Density-matrix bounds for the cyclobutenyl radical (C₄H₅) as its C1–C2 and C2–C3 bonds stretch, (7e, 7o)

The model geometry is C2v, with these bond lengths in Å: C1–C2, C2–C3 1.39; C1–C4, C3–C4 1.52; C1–H1, C3–H3 1.07; C2–H2 1.08; C4–H4, C4–H5 1.09. Angles: C3–C4–C1 84°, H4–C4–C1 116°, H1–C1–C4 133°. Dihedrals: C3–C4–C1–C2 0°, H4–C4–C1–C2 about 116°, H1–C1–C4–C3 180°, H2–C2–C1–C4 180°. From there C1–C2 and C2–C3 are set to r = 1.3, 1.39, 1.5, 1.7, 1.8, 2 and 2.2 Å, with the other exactly given coordinates fixed. At each point H is the Coulomb Hamiltonian of 7 electrons in the 7 natural orbitals of a ²A₂ CASSCF/6-31G solution, with 11 inner orbitals (7 a₁, 1 b₁, 3 b₂) kept full. This finite model is defined by its integrals in double precision, and its lower bounds say nothing about the continuum.

Orbitals at 1.39 Å (C2v labels; main atomic weights):
1 (a₁): σ(C1–C2, C2–C3); C1/C3 2p 43%, C2 2s 26%
2 (b₂): σ(C1–C2, C2–C3); C2 2p 50%, C1/C3 2p 35%
3 (b₁): π(C1–C2, C2–C3); C2 2p 50%, C1/C3 2p 48%
4 (a₂): nonbonding; C1/C3 2p 99%
5 (b₁): π*(C1–C2, C2–C3); C2 2p 50%, C1/C3 2p 48%
6 (b₂): σ*(C1–C2, C2–C3); C2 2p 46%, C1/C3 2p 28%
7 (a₁): σ*(C1–C2, C2–C3); C2 2s 39%, C1/C3 2p 29%, C1/C3 2s 18%

E(r) is H's lowest doublet eigenvalue, in millihartree (mEh) from −154.199 hartree. The correlation energy will mean its depth below Φ, the high-spin determinant of these orbitals with most weight in that state. How do the lower bounds hold up along this path, and what do they prove about its shape?

Energy bounds are rounded outwards (lower ones down, upper ones up). The gaps and percentages that follow come from the printed numbers.

⟨H⟩ is linear in the one- and two-electron density matrices (the moments), so its minimum under conditions that every state obeys is a lower bound, here certified in interval arithmetic. The minimizing moments are called the optimum. With annihilators a, occupations n = a†a and their total N, ⟨B†B⟩ ≥ 0 for any linear combination B of monomials aa (D), a†a† (Q) or a†a (G). For aaa (T1) or a†aa (T2), the three-electron terms cancel in ⟨B†B + BB†⟩ ≥ 0. With S_z = S = 1/2, the sum rules are ⟨X(N↑ − 4)⟩ = ⟨X(N↓ − 3)⟩ = ⟨XS₊⟩ = 0 for X = 1 or a†a.

Full CI gives the trial state Ψ (²A₂), which is numerically exact, so the gaps below are the lower bounds' own slack.
r | natural occupations | weight of Φ | correlation energy | E ≤
1.3 Å | 1.99 1.98 1.93 1.00 0.07 0.02 0.02 | 0.93 | 83.2 | −56.912
1.39 Å | 1.98 1.98 1.91 1.00 0.09 0.02 0.02 | 0.91 | 95.1 | −94.689
1.5 Å | 1.98 1.97 1.88 1.00 0.12 0.03 0.03 | 0.88 | 112 | −87.608
1.7 Å | 1.96 1.93 1.80 1.00 0.20 0.06 0.05 | 0.81 | 148 | −10.564
1.8 Å | 1.95 1.91 1.75 1.00 0.25 0.08 0.06 | 0.76 | 170 | 37.126
2 Å | 1.90 1.82 1.61 1.00 0.39 0.17 0.11 | 0.62 | 221 | 126.48
2.2 Å | 1.82 1.67 1.45 1.00 0.55 0.30 0.20 | 0.46 | 286 | 194.88
At 2.2 Å, Φ is a poor reference. It may lie well above the Hartree–Fock determinant, which would make the relative gaps there look smaller.

Lower bounds, with each gap as a share of the correlation energy:
r | DQ | DQG | DQG+T1 | DQG+T1+T2
1.3 Å | −266 (251%) | −63.72 (8.2%) | −58.506 (1.9%) | −57.113 (0.24%)
1.39 Å | −356 (275%) | −102.55 (8.3%) | −96.73 (2.1%) | −94.987 (0.31%)
1.5 Å | −439 (314%) | −97.10 (8.5%) | −90.37 (2.5%) | −88.084 (0.43%)
1.7 Å | −592 (393%) | −23.96 (9.1%) | −15.23 (3.2%) | −11.592 (0.69%)
1.8 Å | −669 (415%) | 21.61 (9.1%) | 31.23 (3.5%) | 35.692 (0.84%)
2 Å | −806 (422%) | 107.76 (8.5%) | 118.23 (3.7%) | 124.02 (1.1%)
2.2 Å | −917 (389%) | 173.7 (7.4%) | 185.06 (3.4%) | 191.63 (1.1%)
mean seconds | 0.3 | 0.5 | 1.0 | 5.6

Next is the DQG optimum, uncertified. An eigenvalue is the least value of a condition's mean square over B with coefficients of norm 1 (– if above −10⁻⁵). At 2 Å and 2.2 Å another doublet is so close that the optimum may resemble a mixture of states.
r | DQG gap | largest difference from Ψ's occupations | T1 eigenvalue | T2 eigenvalue | gap closed by T1
1.3 Å | 6.808 | 0.0068 | −0.0048 | −0.0058 | 77%
1.39 Å | 7.861 | 0.0088 | −0.0060 | −0.0073 | 74%
1.5 Å | 9.492 | 0.012 | −0.0073 | −0.0095 | 71%
1.7 Å | 13.396 | 0.016 | −0.012 | −0.017 | 65%
1.8 Å | 15.516 | 0.018 | −0.014 | −0.021 | 62%
2 Å | 18.72 | 0.025 | −0.023 | −0.034 | 56%
2.2 Å | 21.18 | 0.085 | −0.043 | −0.061 | 54%

At 1.39 Å, Ψ has the leading weights |2221000⟩ 0.912, |2211100⟩ 0.044, |2201200⟩ 0.015 (digits are occupations of that point's natural orbitals, in order). The DQG optimum violates T2, for example on orbitals 1, 2 [σ(C1–C2, C2–C3)] and 6, 7 [σ*(C1–C2, C2–C3)]. Take B₁ = a†₇↓a₆↑a₁↑ and B₂ = a†₇↓a₇↑a₂↑ (braces are anticommutators).
rounded mean of | Ψ | DQG
{B₁†, B₁} = n₁↑n₆↑(1−n₇↓) + (1−n₁↑)(1−n₆↑)n₇↓ = n₇↓ + n₁↑n₆↑ − n₁↑n₇↓ − n₆↑n₇↓ | 0.0100 | 0.0128
{B₂†, B₂} = n₂↑n₇↑(1−n₇↓) + (1−n₂↑)(1−n₇↑)n₇↓ | 0.0058 | 0.0000
{B₁†, B₂} = [(1−n₇↓) + n₇↓]a†₁↑a†₆↑a₇↑a₂↑ = a†₁↑a†₆↑a₇↑a₂↑ | 0.0062 | 0.0060
In the last column B₂ has a mean square of about zero, which by Cauchy–Schwarz leaves no room for such a cross term. For B = B₁ − 2B₂, ⟨B†B + BB†⟩ = 0.0128 + 4×0.0000 − 4×0.0060 = −0.0112, against 0.0084 in Ψ. Alone, this 2×2 block gives E ≥ −102.47, closing 1.0% of the gap.

That optimum also violates T1, for example on orbitals 1 [σ(C1–C2, C2–C3)], 3 [π(C1–C2, C2–C3)] and 7 [σ*(C1–C2, C2–C3)]. For B = a₇↑a₃↓a₁↓, {B†, B} = n₁↓n₃↓n₇↑ + (1−n₁↓)(1−n₃↓)(1−n₇↑) = 1 − n₁↓ − n₃↓ − n₇↑ + n₁↓n₃↓ + n₁↓n₇↑ + n₃↓n₇↑ has the mean 0.0039 in Ψ, but −0.0019 in that optimum. Alone, this inequality gives E ≥ −102.53, closing 0.3% of the gap.

At 2.2 Å, where the DQG gap is largest in mEh, Ψ has the leading weights |2221000⟩ 0.456, |2211100⟩ 0.132, |2201200⟩ 0.100. The DQG optimum violates T2, for example on orbitals 1, 2 [σ(C1–C2, C2–C3)], 3 [π(C1–C2, C2–C3)] and 6, 7 [σ*(C1–C2, C2–C3)]. Take B₁ = a†₃↓a₇↓a₁↑ and B₂ = a†₃↓a₆↓a₂↑.
rounded mean of | Ψ | DQG
{B₁†, B₁} = n₁↑(1−n₃↓)n₇↓ + (1−n₁↑)n₃↓(1−n₇↓) = n₃↓ − n₁↑n₃↓ + n₁↑n₇↓ − n₃↓n₇↓ | 0.023 | 0.005
{B₂†, B₂} = n₂↑(1−n₃↓)n₆↓ + (1−n₂↑)n₃↓(1−n₆↓) | 0.030 | −0.001
{B₁†, B₂} = [(1−n₃↓) + n₃↓]a†₁↑a†₇↓a₆↓a₂↑ = a†₁↑a†₇↓a₆↓a₂↑ | 0.017 | 0.024
The last column's −0.001 for B₂ is already impossible, and the cross term makes it worse. For B = B₁ − B₂, ⟨B†B + BB†⟩ = 0.005 − 0.001 − 2×0.024 = −0.044, against 0.019 in Ψ. Alone, this 2×2 block gives E ≥ 173.9, closing 0.9% of the gap.

That optimum also violates T1, for example on orbitals 3 [π(C1–C2, C2–C3)], 4 [nonbonding] and 5 [π*(C1–C2, C2–C3)]. Take B₁ = a₅↓a₄↑a₃↓ and B₂ = a₄↓a₃↓a₃↑.
rounded mean of | Ψ | DQG
{B₁†, B₁} = n₃↓n₄↑n₅↓ + (1−n₃↓)(1−n₄↑)(1−n₅↓) = 1 − n₃↓ − n₄↑ − n₅↓ + n₃↓n₄↑ + n₃↓n₅↓ + n₄↑n₅↓ | 0.132 | 0.092
{B₂†, B₂} = n₃↑n₃↓n₄↓ + (1−n₃↑)(1−n₃↓)(1−n₄↓) | 0.171 | 0.082
{B₁†, B₂} = −[n₃↓ + (1−n₃↓)]a†₄↑a†₅↓a₄↓a₃↑ = −a†₄↑a†₅↓a₄↓a₃↑ | 0.145 | 0.110
In the last column the cross term's size exceeds the Cauchy–Schwarz limit √(0.092×0.082) = 0.087. For B = B₁ − B₂, ⟨B†B + BB†⟩ = 0.092 + 0.082 − 2×0.110 = −0.046, against 0.013 in Ψ. Alone, this 2×2 block gains next to nothing.

One point's lower bound and another's upper bound enclose E(2.2 Å) − E(1.39 Å), which the trial energies put at 289.569.
conditions | at least | at most | width over that
DQG | 173.7 − (−94.689) = 268.389 | 194.88 − (−102.55) = 297.43 | 10%
DQG+T1 | 185.06 − (−94.689) = 279.749 | 194.88 − (−96.73) = 291.61 | 4.1%
DQG+T1+T2 | 191.63 − (−94.689) = 286.319 | 194.88 − (−94.987) = 289.867 | 1.2%
DQG+T1 proves that 1.39 Å is the lowest of these points in this orbital space, whereas DQG cannot rule out 1.5 Å.